Glauber dynamics of a lattice gas on the anisotropic honeycomb lattice

Every site of the anisotropic honeycomb lattice (each site has 2 zigzag bonds and 1 vertical bond) has a particle (●) or none (○). A configuration's weight has a factor 3 per zigzag bond with both ends occupied, 1/3 per vertical bond with both ends occupied and 3 per particle. At rate 1 each site is redrawn given the rest. Bound the generator's least nonzero decay rate Δ, for all large periodic systems whose sides are multiples of 6 cells.

All bounds and ranges are rounded outwards (lower limits down, upper ones up). The percentage width comes from the printed bounds.

Dobrushin's bound. A one-site difference between two coupled copies heals at rate 1. It spreads to a neighbour no faster than its influence, the total variation by which it changes that neighbour's law. So Δ ≥ 1 − Σ influence. Throughout, outside neighbours are treated as independent, even if shared or adjacent, which only adds cases. A site's law, as one neighbour (the partner) changes, with one row for each value of its odds:
other neighbours | odds ●:○ without the partner | P(●) if the partner is ●, ○ | influence
zigzag bond:
zigzag ●, vertical ● | 3:1 | 9/10, 3/4 | 3/20
zigzag ●, vertical ○ | 9:1 | 27/28, 9/10 | 9/140
zigzag ○, vertical ● | 1:1 | 3/4, 1/2 | 1/4
vertical bond:
zigzag ●● | 27:1 | 9/10, 27/28 | 9/140
zigzag ●○ | 9:1 | 3/4, 9/10 | 3/20
zigzag ○○ | 3:1 | 1/2, 3/4 | 1/4
Here 1 − (2·1/4 + 1·1/4) gives Δ ≥ 1/4.

Pairs. Minus the generator is a sum H of projectors hₓ = 1 − (conditional average over site x), which commute unless adjacent, so H² ≥ H + Σ{h,h′} over bonds. Also {h,h′} ≥ −c(h + h′), with c the two sites' maximal correlation given the rest. The largest distinct values:
bond | their odds without each other | joint weights | c²
zigzag | 1:1, 1:1 | [[3,1], [1,1]] | 2²/(4·2·4·2) = 1/16
vertical | 3:1, 3:1 | [[3,3], [3,1]] | 6²/(6·4·6·4) = 1/16
So the largest c on each bond equals the largest influence, and this gains nothing on Dobrushin.

The coefficient of h may depend on the other sites, which h leaves alone. An exact check shows {h,h′} + ah + a′h′ ≥ 0 with these a, listed by the site's odds without its partner, for partner ●, ○:
zigzag bond: 3:1 → 0.22, 0.05; 9:1 → 0.17, −0.05; 1:1 → 0.32, 0.16
vertical bond: 27:1 → 0.07, 0.17; 9:1 → 0.13, 0.33; 3:1 → 0.18, 0.41
Over its bonds, a site's a add up to 2·0.22 + 0.07 = 0.51 amid zigzag ●●, vertical ●; 2·0.17 + 0.17 = 0.51 amid zigzag ●●, vertical ○; 0.05 + 0.32 + 0.13 = 0.5 amid zigzag ●○, vertical ●; 0.22 − 0.05 + 0.33 = 0.5 amid zigzag ●○, vertical ○; 2·0.16 + 0.18 = 0.5 amid zigzag ○○, vertical ●; 2·0.05 + 0.41 = 0.51 amid zigzag ○○, vertical ○. The largest possible sum is 0.51, so Δ ≥ 0.49.

Clusters. A semidefinite program shares the products in H² among the bonds and the connected sets of k sites, so that each set's Σb{h,h′} + Σah is ≥ 0 for every boundary. Then Δ ≥ 1 − Σa, summed over the sets that contain a site.
k | shapes | boundary cases | Δ ≥ (each a constant) | Δ ≥ (each a depends on the neighbours) | unknowns in the latter | seconds
2 | 2 | 12 | 0.249 | 0.511 | 12 | 0.02
3 | 2 | 42 | 0.360 | 0.568 | 49 | 0.1
4 | 5 | 129 | 0.462 | 0.591 | 122 | 2
5 | 8 | 456 | 0.518 | 0.594 | 323 | 40
Without the positive products of non-neighbours, k = 5 gives 0.534.

Upper bound. Δ ≤ ⟨H²⟩/⟨H⟩ for any test function. Take Σεₓuₓ, with u = 1, 0 on ●, ○ and ε changing sign across vertical bonds only. With dₓ = hₓuₓ, the ratio is 1 + 2Σ_bonds Re(ε*ε′)⟨dd′⟩/Σ_sites |ε|²⟨d²⟩. Each average lies between its extremes over all boundary conditions of a surrounding patch:
patch | ⟨d²⟩ | ⟨dd′⟩ zigzag | ⟨dd′⟩ vertical | Δ ≤
6 sites (0.01 s) | 0.073 to 0.127 | −0.022 to −0.0084 | 0.0065 to 0.0148 | 0.817
10 sites (0.02 s) | 0.095 to 0.114 | −0.0198 to −0.0118 | 0.0069 to 0.0111 | 0.733
14 sites (0.03 s) | 0.102 to 0.112 | −0.0178 to −0.015 | 0.008 to 0.00973 | 0.661
20 sites (1 s) | 0.104 to 0.109 | −0.0172 to −0.0158 | 0.00862 to 0.00935 | 0.632
Per cell, the last is 1 + (−4·0.0158 − 2·0.00862)/(2·0.109). So 0.594 ≤ Δ ≤ 0.632, a width of 6.0% of the upper bound.